Ising model on the body-centred tetragonal lattice, with J₁, J₂, Y and h

The infinite body-centred tetragonal lattice consists of the integer points (x, y, z) with all three coordinates even or all odd, with metric R² = x² + y² + 3z². Each site has a spin σ = ±1, and H = Σ J σᵢσⱼ + Σ Y σᵢσⱼσₖσₗ − Σ h σᵢ, counting each pair once, with couplings labelled by symmetry class. Y acts on every image of the tetrahedron (0,0,0), (2,0,0), (1,−1,1), (1,1,1) (2 per site).

class | R² | example | pairs per site
1 | 4 | (0,0,0) to (2,0,0) | 2
2 | 5 | (0,0,0) to (1,1,1) | 4

Bound the ground-state energy per site, E₀, for (J₁, J₂, Y, h) = (3, 1, 1, 5), (3, 1, 1, 1) and (−3, 2, 1, 8).

With spatial averages M = ⟨σ⟩, C = ⟨σᵢσⱼ⟩ and U = ⟨σᵢσⱼσₖσₗ⟩, the energy per site is E = 2J₁C₁ + 4J₂C₂ + 2YU − hM. An inequality that holds in every state of a small cluster can be averaged over all the cluster's symmetry images. That makes it a linear constraint on these moments in any configuration, periodic or not. Below, a, b, c, … are the values on a cluster's sites, in order, and brackets give the classes of their pairs. Each step adds a constraint that the last optimum violates, and minimizes E again. The steps were picked from a wider search, with the final certificate known.

For (3, 1, 1, 5), E = −5M + 6C₁ + 4C₂ + 2U. Term by term, E ≥ −17 at the moments (M, C₁, C₂, U) = (1, −1, −1, −1).
On the pair a (0,0,0), b (2,0,0) [in class 1], L₁ = ⟨(1−a)(1−b)⟩ = 1 − 2M + C₁ ≥ 0. It was −2 at the last optimum; now linear programming gives E ≥ −12 at (0, −1, −1, −1).
On the triangle a (0,0,0), b (2,0,0), c (1,1,1) [ab in class 1; ac, bc in 2], ⟨(a+b+c)²⟩ = 3 + 2C₁ + 4C₂ ≥ 1, as the sum is odd, so L₂ = 1 + C₁ + 2C₂ ≥ 0. It was −2; now E ≥ −8 at (0, −1, 0, −1).
On the tetrahedron a (0,0,0), b (2,0,0), c (1,−1,1), d (1,1,1) [ab, cd in 1; ac, ad, bc, bd in 2; abcd in U], ⟨(1−a)(1−b)(1−c)(1−d) + (1+a)(1+b)(1+c)(1+d)⟩ = 2 + 4C₁ + 8C₂ + 2U, so L₃ = 1 + 2C₁ + 4C₂ + U ≥ 0. It was −2; now E ≥ −6 at (0, −1, 1/2, −1).
On the sites of L₃, ⟨(1−a)(1−b)(1+c)(1+d) + (1+a)(1+b)(1−c)(1−d)⟩ = 2 + 4C₁ − 8C₂ + 2U, so L₄ = 1 + 2C₁ − 4C₂ + U ≥ 0. It was −4; now E ≥ −9/2 at (1/2, 0, 0, −1).
The certificate is E + 9/2 = (5/2)L₁ + (11/8)L₃ + (3/8)L₄ + (1/4)(1 + U), in which no term is negative. From above, a search of periodic cells suggests σ = −1 only where x + y + z ≡ 0 mod 4 (4-site cell). Per cell 4 of 8 and 8 of 16 pairs are antiparallel, which matches the optimum, so E₀ = −9/2.
Relative to the ordering energy (a uniformly random configuration’s energy minus this one’s), 9/2, the gap went 278%, 167%, 78%, 33%, 0, and dropping one constraint reopens it to 100% (L₁), 61% (L₃) or 33% (L₄). For general couplings the multipliers are h/2 on L₁, (4J₁ + 4J₂ − h)/8 on L₃, (4J₁ − 4J₂ − h)/8 on L₄ and (8Y + h − 4J₁)/4 on (1 + U). Varying J₂ alone, the proof holds for −7/4 ≤ J₂ ≤ 7/4.

For (3, 1, 1, 1), E = −M + 6C₁ + 4C₂ + 2U. With L₁ to L₄, E ≥ −4 at (0, −1, 0, 1).
The certificate is E + 4 = (1/2)L₁ + (3/2)L₃ + (1/2)L₄ + (3/2)(1 + C₁). Take σ = −1 only where x − y ≡ 0 mod 4 (2-site cell). Per cell 4 of 4 and 4 of 8 pairs are antiparallel, which matches the optimum, so E₀ = −4.
Relative to the ordering energy, 4, dropping one constraint reopens the gap to 25% (L₁), 56% (L₃) or 50% (L₄). As M = −(1/2)L₁ + (1/2)(1 + C₁), any configuration within ε of E₀ has −ε ≤ M ≤ (1/3)ε.

For (−3, 2, 1, 8), E = −8M − 6C₁ + 8C₂ + 2U. With L₁ to L₄, E ≥ −20 at (1, 1, −1, 1).
On (0,0,0), (1,1,1) [in class 2], L₅ = ⟨(1−a)(1−b)⟩ = 1 − 2M + C₂ ≥ 0. It was −2; now E ≥ −14 at (1/4, 1, −1/2, −1).
On the tetrahedron a (0,0,0), b (2,0,0), c (1,−1,1), d (1,1,1), add these lines, whose means follow the arrows:
  −(ab + cd) → −2C₁
  abcd → U
Over 2⁴ states the least sum is −1, so L₆ = 1 − 2C₁ + U ≥ 0. It was −2; now E ≥ −12 at (0, 1, −1, 1).
The certificate is E + 12 = 4L₅ + 2L₆ + 2(1 − C₁) + 4(1 + C₂). Take σ = −1 only where x ≡ 0 mod 2 (2-site cell). Per cell 0 of 4 and 8 of 8 pairs are antiparallel, which matches the optimum, so E₀ = −12.
Relative to the ordering energy, 12, the gap went 67%, 17%, 0, and dropping one constraint reopens it to 67% (L₅) or 17% (L₆). The simpler choice of σ = +1 everywhere has moments (1, 1, 1, 1), so the certificate's nonzero term is 1 + C₂ = 2, and it lies 4·2 = 8 above the lower bound.

The searches whose results were kept took 1 s.